Sobolev's inequality for an ellipsoidal well

A particle in three dimensions has H = −∇² − λv (ħ²/2m = 1), with v = 1/(s + 1)⁶ and s² = 2x² − xy + 2y² − yz + 9z². Enclose the coupling λ* above which it binds.

Bounds are rounded outwards (lower ones down, upper ones up). Their gap and ratio come from the rounded numbers as printed.

Sobolev's inequality ∫|∇ψ|² ≥ 3(π/2)^(4/3)‖ψ‖₆² and Hölder's exclude binding while λ(∫v^(3/2))^(2/3) ≤ 3(π/2)^(4/3). The form s² has the matrix [[2, −1/2, 0], [−1/2, 2, −1/2], [0, −1/2, 9]], with determinant 133/4 and trace 13. As ∫s²v^(3/2) ds = 1/168, ∫v^(3/2) = 4π·(1/168)/√(133/4) = √133·π/2793, and λ* ≥ 3(58653π²/16)^(1/3) > 99.22.

For a trial function f(s), cut off far out, |∇s|² averages to a third of the trace. Here f = 1/(s + 1) has ∫s²f′² ds = 1/3 and ∫s²vf² ds = 1/105, so λ* ≤ (13/3)·(1/3)/(1/105) = 455/3 < 151.67.

So 99.22 ≤ λ* ≤ 151.67, a gap of 35% of the upper bound. The bounds' ratio is 1.53, of which a factor 1.35 is the arithmetic over the geometric mean of the matrix's eigenvalues.